Ground-state positivity for a compass model in a field on an open chain of four sites

Each site has a spin ½ with Pauli matrices X, Y, Z, and a string is a product of these. Without a trial state, bound ⟨O⟩ from below in every ground state, for
  (a) H = −3X₁X₂ − 3Z₂Z₃ − 3X₃X₄ − X₁ − X₂ − X₃ − X₄
    O = X₃X₄
  (b) H = 2X₁X₂ + 3Z₂Z₃ + 2X₃X₄ − 2Y₁ − Y₂ − Y₃ − 2Y₄
    O = −X₁X₂
  (c) H = −3X₁X₂ + 2Z₂Z₃ − 3X₃X₄ − X₁ − X₂ − X₃ − X₄
    O = −Z₂Z₃

Lower bounds are rounded down. Percentages come from the rounded numbers as printed.

(a) No operator A can lower a ground state's energy E₀, so ⟨A†[H, A]⟩ = ⟨A†(H − E₀)A⟩ ≥ 0. Write Re for the Hermitian part. Squares have nonnegative means in any state. Take
  A₁ = 5Z₃ − 4iY₃X₄ − 4iY₃ + 5Z₃X₄
    [H, A₁] = 24Z₂X₃X₄ + 24Z₂X₃ + 40iY₃X₄ − 32Z₃ − 32Z₃X₄ + 40iY₃
    Re(A₁†[H, A₁]) = −640 + 192Z₂Z₃ + 192Z₂Z₃X₄ + 656X₃X₄ − 640X₄ + 656X₃
  A₂ = 5Z₄ − 4iX₃Y₄ + 4X₃Z₄ − 5iY₄
    [H, A₂] = −24Z₂Y₃Y₄ − 24iZ₂Y₃Z₄ + 38iX₃Y₄ − 34Z₄ + 34iY₄ − 38X₃Z₄
    Re(A₂†[H, A₂]) = −644 + 192Z₂Z₃ − 192Z₂Z₃X₄ + 652X₃X₄ + 644X₄ − 652X₃
  A₃ = 2 − 4Z₂Z₃ + 3iZ₂Y₃X₄
    A₃†A₃ = 29 − 16Z₂Z₃ − 24X₃X₄
Let W = Re(A₁†[H, A₁]) + Re(A₂†[H, A₂]) + 24A₃†A₃, and compare it with O term by term:
operator | coefficient in W | in 732·O
X₃X₄ | 656 + 652 + 24·(−24) = 732 | 732
Z₂Z₃ | 192 + 192 + 24·(−16) = 0 | 0
Z₂Z₃X₄ | 192 − 192 = 0 | 0
X₄ | −640 + 644 = 4 | 0
X₃ | 656 − 652 = 4 | 0
1 | −640 − 644 + 24·29 = −588 | 0
So 732·O = W + 588 − 4X₄ − 4X₃. As ⟨W⟩ ≥ 0 and no string's mean exceeds 1 in size, ⟨O⟩ ≥ (588 − 4 − 4)/732 = 145/183 ≥ 0.7923.

Numerically (uncertified) the mean is 0.936, of which the bound proves 85%.

(b) A commutator with H has mean 0 in any eigenstate. Take
  A₁ = 8Y₁ − 3iZ₁X₂
    [H, A₁] = 32iZ₁X₂ − 12Y₁ + 18Z₁Y₂Z₃ − 12X₁X₂ + 6Z₁Z₂
    Re(A₁†[H, A₁]) = −192 − 292X₁X₂ − 54Z₂Z₃ + 36Y₁ + 18Y₂
  A₂ = 9 + 9Z₂Z₃ − 2Y₁ − 3Y₂ − 2iX₁Y₂Z₃ + 6iZ₁X₂ − iX₁Z₂
    A₂†A₂ = 216 + 162Z₂Z₃ − 36Y₁ − 54Y₂ − 12Y₁Z₂Z₃ − 18X₁X₂ − 100Z₁Y₂Z₃ − 32Z₁Z₂
  i[H, Z₁X₂]/2 = 2Y₁ − 3Z₁Y₂Z₃ + 2X₁X₂ − Z₁Z₂, whose mean is 0
Let W = 3Re(A₁†[H, A₁]) + A₂†A₂ − 33(i[H, Z₁X₂]/2):
operator | in W | in 960·O
X₁X₂ | 3·(−292) − 18 − 33·2 = −960 | −960
Z₂Z₃ | 3·(−54) + 162 = 0 | 0
Y₁ | 3·36 − 36 − 33·2 = 6 | 0
Y₂ | 3·18 − 54 = 0 | 0
Y₁Z₂Z₃ | −12 | 0
Z₁Y₂Z₃ | −100 − 33·(−3) = −1 | 0
Z₁Z₂ | −32 − 33·(−1) = 1 | 0
1 | 3·(−192) + 216 = −360 | 0
So 960·O = W + 360 − 6Y₁ + 12Y₁Z₂Z₃ + Z₁Y₂Z₃ − Z₁Z₂. Thus ⟨O⟩ ≥ (360 − 6 − 12 − 1 − 1)/960 = 17/48 ≥ 0.3541.

Numerically the mean is 0.409, of which the bound proves 87%.

(c) Take
  A₁ = 4X₁X₂ − iX₁Y₂Z₃
    [H, A₁] = −6Z₂Z₃ + 16iX₁Y₂Z₃ − 4X₁X₂ + 6X₁Y₂Y₃X₄ − 2X₁Z₂Z₃ + 2X₁Y₂Y₃
    Re(A₁†[H, A₁]) = −32 + 6X₁X₂ − 68Z₂Z₃ + 6X₃X₄ + 2X₂ + 2X₃
Let W = 7Re(A₁†[H, A₁]):
operator | in W | in 476·O
Z₂Z₃ | 7·(−68) = −476 | −476
X₁X₂ | 7·6 = 42 | 0
X₃X₄ | 7·6 = 42 | 0
X₂ | 7·2 = 14 | 0
X₃ | 7·2 = 14 | 0
1 | 7·(−32) = −224 | 0
So 476·O = W + 224 − 42X₁X₂ − 42X₃X₄ − 14X₂ − 14X₃. Thus ⟨O⟩ ≥ (224 − 42 − 42 − 14 − 14)/476 = 4/17 ≥ 0.2352.

Numerically the mean is 0.243, of which the bound proves 97%.